Certified bond orders and spin correlations of a C₁₂H₈ hydrocarbon with two squares and one hexagon in the Hubbard model

The molecule is C₁₂H₈, with the SMILES C=C1C=C2C3=C(C=C3)C2=CC1=C. Its 12 carbons, numbered in that order, have one π orbital each, and the 14 bonds are 1–2–…–8, 9–10–11–12, 2–11, 4–9, 5–8 and 6–9. The Hamiltonian is H = −t Σ hᵢⱼ + U Σ nᵢ↑nᵢ↓, where hᵢⱼ = Σσ (c†ᵢσ cⱼσ + h.c.) hops along a bond. Here t = 1 and U = 1.5, so energies are in units of t.

Consider the lowest state of this finite lattice model with 12 π electrons and total spin S = Sᶻ = 0, or the equal mixture if there are several. We bound its expectation values of 12 local operators X, such as h₁₂, n₁↑n₁↓ and S₁·S₂. A bond's order is ⟨hᵢⱼ⟩/2.

Bounds are rounded outwards (lower ones down, upper ones up, after a tiny safety margin that can shift even round values). Ratios and percentages come from the printed numbers.

The Hückel levels are ±2.596, ±2, ±1.263, ±1.183, ±0.516 and 0 (twice), so 12 free electrons leave an open shell, with two in the two orbitals at 0. A Lanczos vector of spin 0 over 853,776 determinants shows that the lowest singlet has ⟨H⟩ ≤ −11.3590, against −10.9527 for the best determinant found, a correlation energy of 0.4063. So that singlet's ⟨X⟩ lies between the least and greatest values over all moments that obey its ceiling on ⟨H⟩, make ⟨A†B⟩ a positive semidefinite matrix, and have ⟨A†Z⟩ = 0 for Z = Σnᵢ − 12 and the total Sᶻ and S⁺. They are also invariant under spin rotations, particle–hole conjugation and the symmetry (1↔12, 2↔11, 3↔10, 4↔9, 5↔6, 7↔8). A and B run over 1, cᵢσ, nᵢ, nᵢ↑nᵢ↓, cᵢ↑cᵢ↓ and the spins Sᵢ and the families below, together with adjoints, spin-rotated images and i ↔ j.

level | added | moments | ⟨H⟩ ≥ | room under the ceiling | room/correlation energy | seconds for all X
1 | nᵢ↓cᵢ↑ on the 12 atoms | 222 | −11.9577 | 0.5987 | 147% | 3.2
2 | Sᶻᵢcⱼ↑ + S⁻ᵢcⱼ↓ on the 14 bonds | 447 | −11.6325 | 0.2735 | 67% | 6.2
3 | Sᶻᵢcₖ↑ + S⁻ᵢcₖ↓ on the 18 pairs i, k two bonds apart; c†ⱼ↓cᵢ↑cᵢ↓ on the 14 bonds; c†ᵢσ cⱼσ′ and cᵢσ cⱼσ′ on the 14 bonds | 1800 | −11.5310 | 0.1720 | 42% | 110
4 | stationarity conditions, ⟨[H, A†B]⟩ = 0, true of any eigenstate, for A and B of the form cᵢ↑ or nᵢ↓cᵢ↑ | 1837 | −11.5274 | 0.1684 | 41% | 140

Each end of each interval on ⟨X⟩ has its own verified certificate.

X | level 1 | level 2 | level 3 | level 4 | symmetry-averaged trial state
h₁₂ | [0.58, 1.88] | [0.82, 1.77] | [0.950, 1.711] | [1.092, 1.590] | 1.401
h₂₃ | [0.29, 1.63] | [0.53, 1.47] | [0.634, 1.389] | [0.796, 1.226] | 1.015
h₂,₁₁ | [−0.17, 1.53] | [0.15, 1.34] | [0.280, 1.213] | [0.555, 0.964] | 0.756
h₃₄ | [0.44, 1.76] | [0.71, 1.63] | [0.850, 1.567] | [0.982, 1.446] | 1.247
h₄₅ | [0.24, 1.63] | [0.50, 1.47] | [0.614, 1.375] | [0.734, 1.234] | 1.004
h₅₆ | [−0.67, 1.65] | [−0.40, 1.42] | [−0.220, 1.236] | [−0.006, 1.088] | 0.455
h₁₂ − h₅₆ | [−0.50, 2.18] | [−0.13, 1.88] | [0.096, 1.671] | [0.305, 1.431] | 0.946
n₁↑n₁↓ | [0.01, 0.35] | [0.050, 0.249] | [0.066, 0.228] | [0.096, 0.203] | 0.146
n₄↑n₄↓ | [0.07, 0.35] | [0.117, 0.282] | [0.138, 0.266] | [0.167, 0.242] | 0.204
S₁·S₂ | [−0.66, 0.66] | [−0.48, −0.08] | [−0.434, −0.123] | [−0.358, −0.182] | −0.286
S₂·S₁₁ | [−0.63, 0.63] | [−0.32, 0.10] | [−0.237, 0.053] | [−0.199, 0.034] | −0.074
S₅·S₇ | [−0.67, 0.67] | [−0.38, 0.61] | [−0.075, 0.149] | [−0.073, 0.137] | 0.068

Level 3 proves that bond 1–2 has a higher order than 5–6. No level proves that the spins on atoms 5 and 7 are ferromagnetically correlated, as in the trial state. Subtracting level 4's intervals of h₁₂ and h₅₆ would give [0.004, 1.596], 1.41 times as wide as bounding the difference itself. Stationarity narrows the intervals by 6% for S₅·S₇ up to 56% for h₂,₁₁.

A worse trial state raises the ceiling. At level 3 the interval for h₅₆ then grows like this:

ceiling raised by | room | interval | width/√room
0 | 0.1720 | [−0.220, 1.236] | 3.5
0.2 | 0.3720 | [−0.517, 1.535] | 3.4
0.5 | 0.6720 | [−0.807, 1.791] | 3.2
3 | 3.1720 | [−1.794, 2.001] | 2.1

From the first row to the third, the width goes as the room to the power 0.42.